Positive kernels for the spin-1 chain with Ising couplings 1/r² and short-range XX bonds

Each site n ∈ ℤ has a spin Sₙ of length 1 (ħ = 1), and

H = Σₙ Σᵣ J(r) SᶻₙSᶻₙ₊ᵣ + Σₙ [SˣₙSˣₙ₊₁ + SʸₙSʸₙ₊₁],

with J(r) = 1/r² for every r ≥ 1. Bound the ground-state energy per site, e, with no cut-off on the range.

Bounds are rounded outwards (lower ones down, upper ones up), and each term of a lower bound is rounded down. Gaps and percentages come from the printed numbers.

For a block of ℓ adjacent spins with total spin T, let Q(ℓ) = (Tᶻ)² ≥ 0. Summed over positions, it holds each pair at distance r < ℓ with weight 2(ℓ − r), and each (Sᶻₙ)² with weight ℓ. Since J = 1, 1/4, 1/9, 1/16, 1/25, 1/36, … is convex, the numbers a(ℓ) = [J(ℓ − 1) − 2J(ℓ) + J(ℓ + 1)]/2 are positive: a(4) = 47/3600, a(5) = 37/7200, a(6) ≈ 0.00243, a(7) ≈ 0.00129, …. Per site, the sum of a(ℓ)Q(ℓ) over ℓ ≥ 4 is ½G(0) (Sᶻₙ)² + Σᵣ G(r) SᶻₙSᶻₙ₊ᵣ, where G equals J for r ≥ 3 and continues inwards along a straight line, G(2) = 23/144, G(1) = 5/24 and G(0) = 37/144. G is called a positive kernel because this operator is nonnegative.

Taking that operator out of H leaves J − G = 19/24 at r = 1 and 13/144 at r = 2, the short-range terms, and the self-energy −(37/288) (Sᶻₙ)². This is the sum of the translates of

K = (19/48) (Sᶻ₁Sᶻ₂ + Sᶻ₂Sᶻ₃) + (13/144) Sᶻ₁Sᶻ₃ + (1/2) (Sˣ₁Sˣ₂ + Sʸ₁Sʸ₂ + Sˣ₂Sˣ₃ + Sʸ₂Sʸ₃) − (37/864) [(Sᶻ₁)² + (Sᶻ₂)² + (Sᶻ₃)²],

and so at least K's lowest level per site. The sectors of K begin at −1.5150 for total Sᶻ = 0 (7 states), −1.435 for ±1 (6), −0.566 for ±2 (3) and 217/288 ≈ 0.753 for ±3 (1). So e ≥ −1.515.

A matrix-product state of bond dimension 24, with blocks of over 49 spins bounded piecewise by Cauchy–Schwarz, gives e ≤ −1.367. It has ⟨Q(4)⟩ = 0.56, ⟨Q(5)⟩ = 0.60, ⟨Q(6)⟩ = 0.59, ⟨Q(7)⟩ = 0.60 and ⟨Q(12)⟩ = 0.60. Its Σ a(ℓ)⟨Q(ℓ)⟩ over 4 ≤ ℓ ≤ 49 is 0.0141, which is 10% of the gap from −1.367 down to −1.515.

Using only blocks with ℓ ≥ 6 gives G(0), …, G(4) ≈ 0.1011, 0.0889, 0.0767, 0.0644, 0.0522, so J − G ≈ 0.9111, 0.1733, 0.0467, 0.0103. Sharing each remaining term unevenly among its copies on five spins gives

K = 0.05 Sᶻ₁Sᶻ₂ + 0.40555 Sᶻ₂Sᶻ₃ + 0.40555 Sᶻ₃Sᶻ₄ + 0.05 Sᶻ₄Sᶻ₅ − 0.05 Sᶻ₁Sᶻ₃ + 0.2733 Sᶻ₂Sᶻ₄ − 0.05 Sᶻ₃Sᶻ₅ + 0.02335 Sᶻ₁Sᶻ₄ + 0.02335 Sᶻ₂Sᶻ₅ + 0.0103 Sᶻ₁Sᶻ₅ + 0.25 (Sˣ₁Sˣ₂ + Sʸ₁Sʸ₂) + 0.25 (Sˣ₂Sˣ₃ + Sʸ₂Sʸ₃) + 0.25 (Sˣ₃Sˣ₄ + Sʸ₃Sʸ₄) + 0.25 (Sˣ₄Sˣ₅ + Sʸ₄Sʸ₅) − 0.1 (Sᶻ₁)² + 0.05 (Sᶻ₂)² + 0.0494 (Sᶻ₃)² + 0.05 (Sᶻ₄)² − 0.1 (Sᶻ₅)².

The lowest sectors of K begin at −1.41433 for total Sᶻ = 0, −1.412 for ±1, −1.246 for ±2 and −0.841 for ±3. So e ≥ −1.4144 − 0.0002 (rounding of the couplings) = −1.4146.

Below, couplings that fit in a cluster are bounded by minimizing over density matrices with equal left and right marginals. The longer ones are each set to their least value, −J(r), or absorbed in a kernel that equals J at those distances. It is the straight line, or an optimized one that may hold any squares of weighted sums of 25 adjacent spins. A gap is the distance to −1.367 as a fraction of |e| ≈ 1.367.

spins | ΣJ beyond the cluster | bond by bond | gap | straight line | gap | optimized | gap | its time
3 | 0.39 | −1.917 | 40% | −1.493 | 9.2% | −1.483 | 8.5% | 0.1 s
4 | 0.28 | −1.769 | 29% | −1.466 | 7.2% | −1.460 | 6.8% | 0.2 s
5 | 0.22 | −1.646 | 20% | −1.413 | 3.4% | −1.410 | 3.1% | 0.5 s

Altogether −1.410 ≤ e ≤ −1.367. The lower bound comes from the table's optimized entry for five spins, by a separate certificate that is not printed. On five spins the optimized kernel leaves a gap of 0.043, 6.5 times smaller than the 0.279 from bounding far bonds one by one. The kernels there, and the uncertified means of SᶻₙSᶻₙ₊ᵣ, are:

r | J | straight-line G | optimized G | mean with the optimized G | in the trial state
0 | – | 0.101 | 0.125 | – | –
1 | 1.0 | 0.089 | 0.118 | −0.317 | −0.364
2 | 0.25 | 0.077 | 0.101 | 0.032 | 0.117
3 | 0.11 | 0.064 | 0.080 | 0.032 | −0.074
4 | 0.063 | 0.052 | 0.058 | −0.317 | 0.035